Shifting the density of four strictly correlated dipoles on 7 sites of a triangular lattice

A finite lattice model has four dipoles, at most one per site. Along two unit vectors at 60°, the sites are A (0,0), B (0,1), C (0,2), D (3,0), E (4,0), F (3,1), G (4,1):

  A     D E
   B     F G
    C

The dipolar pair energy 400/r³ is rounded to w = 400, 77, 50, 22, 15, 10, 9, 6, 4 at squared distances r² = 1, 3, 4, 7, 9, 12, 13, 16, 21. For 0 ≤ x ≤ 0.8 the mean occupations are ρ = A 0.7, B 0.7, C 1 − x, D x, E 0.8 − x, F 0.1 + x, G 0.7. A plan is a mixture of configurations (lists of occupied sites) with these means, and V(x) is the least mean repulsion of any plan.

The pair energies are
    B   C  D   E   F   G
A 400  50 15   6   9   4
B     400 22   9  15   6
C         22  10  22   9
D            400 400  77
E                400 400
F                    400

Lower bounds. For a potential u on the sites, let c be the least of repulsion minus summed u over the 35 configurations. Averaging over a plan gives V(x) ≥ c + Σ u_i ρ_i(x), a line of slope u_D + u_F − u_C − u_E. Each u below is optimal at the stated x, and a configuration that attains c is in brackets.
1. At x = 0, u = (337, 692, 350, 0, 302, 314, 296) has c = 875 − 1681 = −806 (ABCE) and Σuρ = 1550.5 − 338x, so V ≥ 744.5 − 338x.
2. At x = 0.8, u = (328, 343, 0, 414, 392, 728, 387) has c = 861 − 1813 = −952 (ABDF) and Σuρ = 1127 + 750x, so V ≥ 175 + 750x.
3. Lines 1 and 2 cross at x ≈ 0.52, where u = (0, 359, 17, 86, 65, 401, 60) has c = 839 − 825 = 14 (ABEF) and Σuρ = 402.4 + 405x, so V ≥ 416.4 + 405x.
4. Lines 1 and 3 cross at x ≈ 0.44, where u = (0, 359, 17, 86, 384, 401, 379) has c = 839 − 1144 = −305 (ABEF) and Σuρ = 880.9 + 86x, so V ≥ 575.9 + 86x.
5. Lines 2 and 3 cross at x ≈ 0.70, where u = (0, 359, 16, 86, 64, 400, 59) has c = 861 − 845 = 16 (ABDF) and Σuρ = 399.8 + 406x, so V ≥ 415.8 + 406x.
6. Lines 1 and 4 cross at x ≈ 0.40, where u = (333, 692, 350, 0, 298, 315, 293) has c = 869 − 1668 = −799 (ABCG) and Σuρ = 1542.5 − 333x, so V ≥ 743.5 − 333x.

Upper bounds. At both ends, and wherever the highest line changes, a plan attains it:
x = 0: 0.3 BCEG + 0.2 ABCE + 0.2 ABCG + 0.2 ACEG + 0.1 ACEF costs 0.3·834 + 0.2·875 + 0.2·869 + 0.2·479 + 0.1·497 = 744.5.
Lines 1 and 6, x = 1/5 = 0.2: 0.3 BCEG + 0.2 ABCG + 0.2 ABEF + 0.2 ACDG + 0.1 ACEF costs 0.3·834 + 0.2·869 + 0.2·839 + 0.2·177 + 0.1·497 = 676.9.
Lines 6 and 4, x = 167.6/419 = 0.4: 0.2 ABEF + 0.2 ABFG + 0.2 ACDG + 0.2 BCDG + 0.1 ACEF + 0.1 BCEG costs 0.2·839 + 0.2·834 + 0.2·177 + 0.2·536 + 0.1·497 + 0.1·834 = 610.3.
Lines 4 and 3, x = 159.5/319 = 0.5: 0.2 ABEF + 0.2 ABFG + 0.2 ACDG + 0.2 BCDG + 0.1 ACEF + 0.1 BDFG costs 0.2·839 + 0.2·834 + 0.2·177 + 0.2·536 + 0.1·497 + 0.1·920 = 618.9.
Lines 3 and 5, x = 0.6: 0.2 ABEF + 0.2 ABFG + 0.2 ACDG + 0.2 BDFG + 0.1 ACDF + 0.1 BCDG costs 0.2·839 + 0.2·834 + 0.2·177 + 0.2·920 + 0.1·518 + 0.1·536 = 659.4.
Lines 5 and 2, x = 240.8/344 = 0.7: 0.3 BDFG + 0.2 ABFG + 0.2 ACDG + 0.1 ABDF + 0.1 ABEF + 0.1 ACDF costs 0.3·920 + 0.2·834 + 0.2·177 + 0.1·861 + 0.1·839 + 0.1·518 = 700.
x = 0.8: 0.3 BDFG + 0.2 ABDF + 0.2 ABFG + 0.1 ACDF + 0.1 ACDG + 0.1 ADFG costs 0.3·920 + 0.2·861 + 0.2·834 + 0.1·518 + 0.1·177 + 0.1·905 = 775.
Mixing neighbouring plans attains it in between, so V is exact throughout. Its greatest sag below its end-to-end chord is 149.45, and relative to that the largest gap was 41% with 2 lines, 12% with 3 and 0.66% with 4 or 5.

At a kink two potentials are optimal, so their difference stops a combination of counts n from fluctuating:
x | slope | in every optimal plan
0.2 | −338 → −333 | n(F) − 3n(G) − 4n(AE) = −7, and also n(FG) = 1
0.4 | −333 → 86 | n(ABC) = 2
0.5 | 86 → 405 | n(EG) = 1
0.6 | 405 → 406 | n(ABD) = 2
0.7 | 406 → 750 | n(BC) = 1
For any bias b between −333 and 86, V(x) − bx is least at x = 0.4.